³²Si in the d5/2–s1/2–d3/2 shell model with a contact force, spin 2

³²Si is modelled as six protons and ten neutrons outside an inert ¹⁶O core, in the finite basis of the orbits 0d5/2, 1s1/2 and 0d3/2 at ε = 0, 0.9 and 5.1 MeV. They interact only through the contact force −C b³ δ(r₁ − r₂), for oscillator orbitals of length b, with C = 100 MeV for pairs of isospin 0 and 80 MeV for isospin 1. Bound E, the lowest of the 1,320 levels with spin I = 2.

Bounds are rounded outwards (lower ones down, upper ones up). Gaps come from the printed numbers, and each set of other percentages is rounded to sum to 100%, counting any unlisted rest.

Diagonal elements of the interaction V, in MeV:
d5/2–d5/2, J = 0…5: −4.00, −2.71, −0.91, −1.52, −0.38, −2.38
d5/2–s1/2, J = 2, 3: −0.79, −1.98 (T = 0) and −0.95, 0 (T = 1)
d5/2–d3/2, J = 1…4: −6.00, −2.38, −1.24, −2.38 (T = 0) and 0, −0.46, 0, −1.52 (T = 1)
s1/2–s1/2, J = 0, 1: −3.25, −4.07
s1/2–d3/2, J = 1, 2: −1.98, −1.19 (T = 0) and 0, −0.63 (T = 1)
d3/2–d3/2, J = 0…3: −2.67, −2.00, −0.53, −2.00
Between J = 0 pairs in d5/2, s1/2, d3/2, V ≈ [−4.00, −1.37, −3.27; −1.37, −3.25, −1.12; −3.27, −1.12, −2.67].

Average over all determinants of protons (d5/2)⁶, neutrons (d5/2)⁶ (s1/2)² (d3/2)². Pair counts times means of the unrounded V, isospin 0 then 1, are 21·(−2.1429) + 45·(−0.8000) for d5/2–d5/2, 6·(−1.4881) + 18·(−0.3968) for d5/2–s1/2, 6·(−2.5001) + 18·(−0.6667) for d5/2–d3/2, 1·(−3.2540) for s1/2–s1/2, 4·(−0.3968) for s1/2–d3/2 and 1·(−0.8889) for d3/2–d3/2. With Σε = 12, this centroid, taken without regard to spin, is −117.80.

H is the sum over 120 pairs of V + (ε₁ + ε₂)/15, whose lowest eigenvalues, with their (J, T), are at least −9.034 (1, 0), −7.187 (0, 1), −3.583 (3, 0), −3.378 (2, 0), −3.249 (1, 0), −2.982 (1, 0) and −2.726 (2, 1). So E ≥ 120·(−9.034) ≥ −1084.08. By Yang's bound one pair state holds at most 16·10/(2·24) = 10/3 pairs, so filling the multiplets gives E ≥ 10·(−9.034) + 10·(−7.187) + (70/3)·(−3.583) + (50/3)·(−3.378) + 10·(−3.249) + 10·(−2.982) + 40·(−2.726) ≥ −473.47.

Minimizing ⟨H⟩ over two-body density matrices that obey necessary conditions gives a lower bound. Coupled to good angular momentum, the matrix has 63 entries, with ⟨I²⟩ = 6 (which fixes the spin only on average) and ⟨T²⟩ ≥ 6. D, Q and G require ⟨O†O⟩ ≥ 0 for O = aa, a†a† and a†a, and T1 and T2 require ⟨O†O + OO†⟩ ≥ 0 for a†a†a† and a†a†a, in blocks labelled by the rank and isospin of O. Where a row's optimum clearly violates a block not yet imposed, one is named. The last row gives up isospin averaging, to fix exactly Z = 6 valence protons.
conditions | blocks, largest size | E ≥ | gap | violated eigenvalue | time
D | 10, 5 | −600.27 | 5321% | G(1, 0): −21 | 40 ms
DQ | 20, 5 | −221.15 | 1061% | G(2, 0): −1.5 | 50 ms
DG | 22, 8 | −147.55 | 234% | Q(2, 0): −0.24 | 80 ms
DQG | 32, 8 | −142.14 | 173% | T2(3/2, 1/2): −0.21 | 90 ms
+T1 | 45, 22 | −141.98 | 172% | T2(3/2, 1/2): −0.19 | 0.2 s
+T2 | 60, 66 | −134.73 | 90% | – | 1 s
+sharp Z | 64, 130 | −129.91 | 36% | – | 16 s
From above, diagonalization (6,303 states, 1 s) gives −126.70. So −129.91 ≤ E ≤ −126.70 MeV, with the lower bound from the +sharp Z row, whose own certificate isn't printed. Gaps to that upper bound are shares of 8.90 MeV, the trial state's gain below the centroid.

In the trial state, the DQG certificate's squares make up its gap of 15.44 MeV (G 79%, Q 21%). Of its 12 G blocks, these matter most. Listed, from unrounded values, are the lowest eigenvalue at the DQ optimum, the MeV lost if the block is dropped, its squares' value in the trial state, and the main transitions in its leading square.
block | eigenvalue | loss | value | transitions
(1, 0) | −1.22 | 19 | 0.75 | 52% d3/2→d5/2, 17% d3/2→d3/2, 12% d5/2→d3/2
(3, 0) | −0.73 | 7.7 | 1.97 | 43% d3/2→d5/2, 35% d5/2→d5/2, 15% d3/2→d3/2
(2, 0) | −1.47 | 5.3 | 1.74 | 48% s1/2→d5/2, 28% d3/2→s1/2, 16% d5/2→s1/2
(1, 1) | −0.60 | 1.8 | 5.34 | 38% d3/2→d5/2, 22% d5/2→d5/2, 19% s1/2→s1/2
(2, 1) | −0.24 | 1.3 | 2.32 | 30% d5/2→d5/2, 26% d3/2→d5/2, 16% s1/2→d5/2

The orbits' occupations (uncertified), and the number of pairs in the fullest J = 0 isotriplet:
optimum | d5/2 | s1/2 | d3/2 | pairs
DQ | 9.06 | 2.19 | 4.75 | 10.30
DQG | 9.02 | 2.53 | 4.45 | 2.23
+T1 | 8.83 | 2.65 | 4.52 | 2.13
+T2 | 9.70 | 2.92 | 3.38 | 2.78
diagonalization | 9.94 | 3.18 | 2.89 | 2.76

With ⟨H⟩ ≤ −126.7 added, the last rung proves that the lowest state has, on average, 8.04 to 11.35 nucleons in d5/2, 1.03 to 4.00 in s1/2 and 2.12 to 4.92 in d3/2. So d5/2 holds at least 0.65 fewer than the 12 of simple filling.